Bottom of the lowest band, from local energies, in an orthorhombic lattice with space group Pnma

A particle in the infinite continuum has H = −∇² + V, where

V = −4 C₁ − 3 C₂ − 3 C₃
C₁ = sin y sin z
C₂ = cos x cos z
C₃ = sin x sin y cos z

The coordinates are the phases bᵢ·r of the cell's reciprocal basis, so ∇² = ∂x² + 0.75∂y² + 1.25∂z², with energies in units of ħ²b₁²/2m. Reciprocal vectors G = (h, j, l) have integer entries, and |G|² = h² + 0.75j² + 1.25l². Bound the least energy E₀, which is measured from V's mean.

Bounds are rounded outwards (lower ones down, upper ones up). Percentages come from the printed numbers.

Term by term V ≥ −(4×1 + 3×1 + 3×1) = −10, and subdividing the cell proves V ≥ v = −5.84. To improve on E₀ ≥ −5.84, write H = (∇ + ∇S)†·(∇ + ∇S) + ε, with S real and periodic. Here ε = V + ∇²S − |∇S|² is the local energy of exp(−S). The first term is nonnegative and annihilates exp(−S), so min ε ≤ E₀ ≤ max ε (Barta).

Build S from C₁, C₂ and C₃. Each symmetrized wave C below has −∇²C = tC, so its coefficient in ∇Cᵢ·∇Cⱼ is that in CᵢCⱼ times (tᵢ + tⱼ − t)/2.

wave | t | size at most
C₁ | 2 | 1
C₂ | 2.25 | 1
C₃ | 3 | 1
C₄ = cos 2y | 3 | 1
C₅ = cos 2x | 4 | 1
C₆ = sin 2x sin y | 4.75 | 1
C₇ = cos 2z | 5 | 1
C₈ = sin x sin 2z | 6 | 1
C₉ = cos x sin y sin 2z | 6.75 | 1
C₁₀ = cos 2x cos 2y | 7 | 1
C₁₁ = cos 2y cos 2z | 8 | 1
C₁₂ = cos 2x cos 2z | 9 | 1
C₁₃ = sin x cos 2y sin 2z | 9 | 1
C₁₄ = sin 2x sin y cos 2z | 9.75 | 1
C₁₅ = cos 2x cos 2y cos 2z | 12 | 1

C₁² = 1/4 − (1/4) C₄ − (1/4) C₇ + (1/4) C₁₁, so |∇C₁|² = 1/2 − (1/8) C₄ + (1/8) C₇ − (1/2) C₁₁
C₁C₂ = (1/2) C₉, so ∇C₁·∇C₂ = −(5/8) C₉
C₁C₃ = (1/4) C₈ − (1/4) C₁₃, so ∇C₁·∇C₃ = −(1/8) C₈ + (1/2) C₁₃
C₂² = 1/4 + (1/4) C₅ + (1/4) C₇ + (1/4) C₁₂, so |∇C₂|² = 9/16 + (1/16) C₅ − (1/16) C₇ − (9/16) C₁₂
C₂C₃ = (1/4) C₆ + (1/4) C₁₄, so ∇C₂·∇C₃ = (1/16) C₆ − (9/16) C₁₄
C₃² = 1/8 − (1/8) C₄ − (1/8) C₅ + (1/8) C₇ + (1/8) C₁₀ − (1/8) C₁₁ − (1/8) C₁₂ + (1/8) C₁₅, so |∇C₃|² = 3/8 − (3/16) C₄ − (1/8) C₅ + (1/16) C₇ − (1/16) C₁₀ + (1/8) C₁₁ + (3/16) C₁₂ − (3/8) C₁₅

For S = s₁C₁ + s₂C₂ + s₃C₃, ε has mean −0.5 s₁² − 0.5625 s₂² − 0.375 s₃², and its terms include C₁ times −4 − 2 s₁, C₂ times −3 − 2.25 s₂ and C₃ times −3 − 3 s₃.

The coefficients −2, −4/3 and −1 would make ∇²S cancel V. Tuned for a term-by-term estimate, S = −0.41 C₁ − 0.48 C₂ − 0.83 C₃ gives
ε = −0.4719875 − 3.18 C₁ − 1.92 C₂ − 0.51 C₃ + 0.15018125 C₄ + 0.0717125 C₅ − 0.0498 C₆ − 0.04966875 C₇ + 0.085075 C₈ + 0.246 C₉ + 0.04305625 C₁₀ − 0.0020625 C₁₁ + 0.00043125 C₁₂ − 0.3403 C₁₃ + 0.4482 C₁₄ + 0.2583375 C₁₅.
The waves add up to at most 7.355 in size, so E₀ ≥ −7.83, which is no better than v.

Tuned for the true minimum, S = −0.94 C₁ − 0.66 C₂ − 0.58 C₃ gives
ε = −0.812975 − 2.12 C₁ − 1.515 C₂ − 1.26 C₃ + 0.173525 C₄ + 0.014825 C₅ − 0.04785 C₆ − 0.10425 C₇ + 0.1363 C₈ + 0.7755 C₉ + 0.021025 C₁₀ + 0.39975 C₁₁ + 0.18195 C₁₂ − 0.5452 C₁₃ + 0.43065 C₁₄ + 0.12615 C₁₅.
At (0, π/2, 0), ε ≈ −2.96, and subdivision proves −3.09 ≤ ε ≤ 2.9 everywhere.

Since min ε is concave in S, it can be maximized numerically, and then proved by subdivision. The listed waves join S in order of their terms' sizes in the last ε above. The shortfall is measured from the upper end of −2.235 ≤ E₀ ≤ −2.234, which Ritz's method and a Schur complement give in 602 fully symmetric functions (the ground state is positive, so it has that symmetry).

waves in S | rounded coefficients of C₁, C₂, C₃ | E₀ ≥ | relative shortfall | time
C₁, C₂ and C₃ | −0.93, −0.65, −0.57 | −3.09 | 38% | 0.1 s
+ C₉, C₁₃ | −1.1, −0.78, −0.66 | −2.95 | 32% | 0.3 s
+ C₁₁, C₁₂, C₁₄ | −1.2, −0.84, −0.72 | −2.77 | 24% | 0.8 s
+ C₄, C₅, C₆, C₇, C₈, C₁₀, C₁₅ | −1.2, −0.84, −0.72 | −2.49 | 11% | 0.5 s
+ 15 more from the previous row's ε | −1.3, −0.92, −0.82 | −2.34 | 4.7% | 0.95 s

Second-order perturbation theory gives −4²×(1/4)/2 − 3²×(1/4)/2.25 − 3²×(1/8)/3 ≈ −3.375, which is provably too low, by about 51% of |E₀|.

Scale V by λ, and compare the first row's bound and relative shortfall with those of the Schur complement on the 5 functions of least t, which lowers λV among the rest to a floor proved afresh for each λ. Barta's bounds use the unrounded coefficients.

λ | E₀ at most | floor of λV | rounded coefficients in S | Barta | Schur
0.25 | −0.2004 | −1.46 | −0.38, −0.26, −0.21 | −0.399 (99%) | −0.2017 (0.65%)
1 | −2.234 | −5.84 | −0.93, −0.65, −0.57 | −3.09 (38%) | −2.74 (23%)
4 | −15.0 | −23.4 | −2.0, −1.4, −1.4 | −17.1 (14%) | −22.7 (51%)
16 | −76.1 | −93.3 | −4.1, −3.0, −2.9 | −80.0 (5.1%) | −106.5 (40%)

Barta's bound is the higher only at λ = 4 and 16.